Weighted clusters for the spin-1/2 Heisenberg model on a modulated kagome lattice, J = (1, 0.5, 0.3)

Spins 1/2 sit on an infinite kagome lattice with a periodic pattern of couplings. Its 2D cell has three sites (A1, A2, B), and B(−1,1) is B shifted by (−1,1) cells. Each cell's six bonds form three symmetry classes:
class 1, J₁ = 1: A1–B(−1,1), A2–B (making three-site paths)
class 2, J₂ = 0.5: A1–A2, A1–A2(0,1) (making chains)
class 3, J₃ = 0.3: A1–B, A2–B(−1,0) (making three-site paths)
H = Σ J Sᵢ·Sⱼ counts each bond once, with ħ = 1. Bound the ground-state energy per site, e.

Bounds are rounded outwards (lower ones down, upper ones up). Unless stated otherwise, gaps and percentages come from the printed numbers.

Let c₁, c₂, c₃ be the means of ⟨S·S⟩ over each class. Then e = (2/3)c₁ + (1/3)c₂ + 0.2 c₃. Adding angular momenta shows 2c₁ ≥ −1 on a two-arm star (B, A2, A1(1,−1)), c₁ + 2c₂ ≥ −5/4 on a three-arm star (A1, A2, A2(0,1), B(−1,1)) and c₁ + c₂ + c₃ ≥ −3/4 on a triangle (A1, A2, B). Multiplying by 0.2, 1/15 and 0.2 and summing gives e ≥ −0.4334.

Any state bounds e from above. These repeat a unit along the given cell vectors, perhaps with commuting or disjoint gates on top, so that interval arithmetic can evaluate them on the infinite lattice.
optimized unit | repeated by | e ≤
six unentangled spins | (2,−1) (0,1) | −0.2 + 10⁻⁶
six spins with 12 commuting gates exp(−iθSᶻSᶻ), one a bond, in local axes | (2,−1) (0,1) | −0.3542
one 12-site cluster | (2,0) (0,2) | −0.3711
two 12-site clusters joined by four 4-site gates | (2,0) (2,−4) | −0.3764

For Anderson's cluster bound, spread one cell's total couplings, 2 for c₁, 1 for c₂ and 0.6 for c₃, over the matching terms in a cluster, to make an operator W. Averaged over its symmetry copies, ⟨W⟩ = 3e in the ground state, so e ≥ λ/3 for its lowest eigenvalue λ. The weights can be tuned, and other terms added with weights that cancel over equivalent places, since neither changes that average. These are five of 46 clusters tried with tuned weights, each the best trade-off of bound and simplicity in its size range, except V, picked as a weaker contrast:
I, B with its four neighbours: B, A1, A2(1,0), A2, A1(1,−1)
II, a class-1 bond with its five neighbours and one further site: A1, B(−1,1), A2(0,1), A2, B, A2(−1,1), A1(−1,1), A1(−1,0)
III, B with its four neighbours and six further sites: B, A1, A2(1,0), A2, A1(1,−1), A1(0,−1), A2(1,−1), B(−1,0), B(1,−1), A1(1,0), A2(0,1)
IV, B with its four neighbours and eight further sites: B, A1, A2(1,0), A2, A1(1,−1), A1(0,−1), A2(1,−1), B(−1,0), B(1,−1), A1(1,0), A2(0,1), B(1,0), B(−1,1)
V, a hexagon with four of its six neighbours and three further sites: A1, B, A2(1,0), A1(1,0), B(0,1), A2(0,1), A1(0,1), A2(1,1), A1(1,1), A2(0,2), B(0,2), A2, A1(1,−1)

The table has certified lower bounds on e, with the number of free weights in brackets. The gap is from a row's best bound to the best trial state's energy, relative to that energy's magnitude, 0.3764.
cluster | sites | bonds by class | equal weights | tuned weights | added pair terms | added four-site terms | gap | seconds
I | 5 | 2+2+2 | −0.4281 | none free | none free | none free | 14% | <0.1
II | 8 | 3+4+3 | −0.4505 | −0.3974 (7) | −0.3960 (13) | −0.3957 (61) | 5.1% | 0.2
III | 11 | 4+6+4 | −0.5063 | −0.3961 (4) | −0.3941 (9) | −0.3939 (15) | 4.6% | 0.6
IV | 13 | 6+6+6 | −0.4552 | −0.3939 (6) | −0.3921 (16) | not run | 4.2% | 2
V | 13 | 6+8+4 | −0.4164 | −0.3994 (6) | −0.3948 (19) | not run | 4.9% | 2
On IV, tuned weights close 78% of the gap from −0.4552 and added pair terms 2.3%. The 11 sites of III beat the 13 of V by 0.0009.

Number the sites of IV from 1 to 13. Each row's terms share its weight evenly.
for | terms | equal weight | mean in a ground state of that W | tuned weight
c₁ | 1–4, 1–5 | 2/3 | −0.494 | 1.781
c₁ | 2–13, 3–12 | 2/3 | −0.703 | 0.12
c₁ | 6–8, 7–9 | 2/3 | −0.742 | 0.099
c₂ | 2–4, 3–5 | 1/3 | −0.124 | 0.525
c₂ | 2–11, 3–10 | 1/3 | −0.168 | 0.108
c₂ | 4–6, 5–7 | 1/3 | −0.074 | 0.367
c₃ | 1–2, 1–3 | 0.2 | 0.039 | 0.355
c₃ | 4–8, 5–9 | 0.2 | 0.066 | 0.17
c₃ | 10–12, 11–13 | 0.2 | 0.141 | 0.075
Equal weights let c₁ be −0.742 on 6–8 but −0.494 on the equivalent 1–4. Tuning gives these two terms the weights 0.050 and 0.89, and both means become −0.491 in a mixture of the tuned W's lowest states. For total Sᶻ = 1/2, 3/2, 5/2, 7/2, 9/2, W's lowest levels are −1.1816, −1.1816, −1.1524, −1.0933, −1.0214, and no other sector goes below the least of them. With these rounded weights, interval Cholesky factorization proves W ≥ −1.1817, so e ≥ −0.3939.

That optimum still tells apart operators that the lattice makes equivalent. Added terms equalize the sets (a), (b) and (c) in turn, each the best of up to four tried, using three of the ten further free weights.
set | added terms | mean just before its turn | weight
(a) | S·S on 2–6, 3–7 | 0.162 | 0.074
(a) | S·S on 4–11, 5–10 | 0.082 | −0.074
(b) | S·S on 2–10, 3–11 | −0.138 | 0.046
(b) | S·S on 4–7, 5–6 | −0.196 | −0.046
(c) | S·S on 4–9, 5–8 | 0.096 | −0.017
(c) | S·S on 10–13, 11–12 | 0.189 | 0.017
The nine earlier weights are now 1.781, 0.153, 0.066, 0.54, 0.108, 0.352, 0.378, 0.132, 0.09. With this rounding, W ≥ −1.1767, so e ≥ −0.3923, a gain of 0.0016. With unrounded weights, the three steps bring 74%, 8% and 18% of the gain. The table's −0.3921 comes from a separate certificate, with all 16 free weights tuned to seven decimals.

The best lower bound is the table's entry for IV with added pair terms, whose certificate isn't printed. So −0.3921 ≤ e ≤ −0.3764, which is 0.1764 to 0.1921 below the unentangled state's −0.2. Diagonalizing 18 sites with periods (2,0) (2,−3) gives an uncertified −0.3887.
uncertified mean | optimum of cluster IV | best trial state | difference × coefficient in e
c₁ | −0.4899 | −0.4842 | 0.0038
c₂ | −0.2605 | −0.2169 | 0.0145
c₃ | 0.1070 | 0.0931 | −0.0028
The last column adds up to 0.0155, which differs from cluster IV's gap of 0.0157 owing to rounding.

Retuning cluster IV, without added terms, at other values of J₃ gives these bounds, beside its uncertified means:
J₃ | e ≥ | c₁ | c₂ | c₃
−0.3 | −0.4542 | −0.47 | −0.31 | 0.18
−0.1 | −0.4313 | −0.48 | −0.30 | 0.16
0.1 | −0.4108 | −0.49 | −0.29 | 0.14
0.5 | −0.3826 | −0.48 | −0.23 | 0.06
0.7 | −0.3807 | −0.45 | −0.18 | −0.04
1.1 | −0.4420 | −0.34 | 0.22 | −0.39
Used as a trial state at another J₃, the original ground state has energy e + ((2/3)c₃)(J₃ − 0.3), which can't be below that row's bound. Since e ≤ −0.3764, J₃ = 0.7 gives c₃ ≥ (−0.3807 + 0.3764)/(4/15) ≥ −0.017 and J₃ = −0.3 gives c₃ ≤ (−0.4542 + 0.3764)/(−0.4) ≤ 0.195.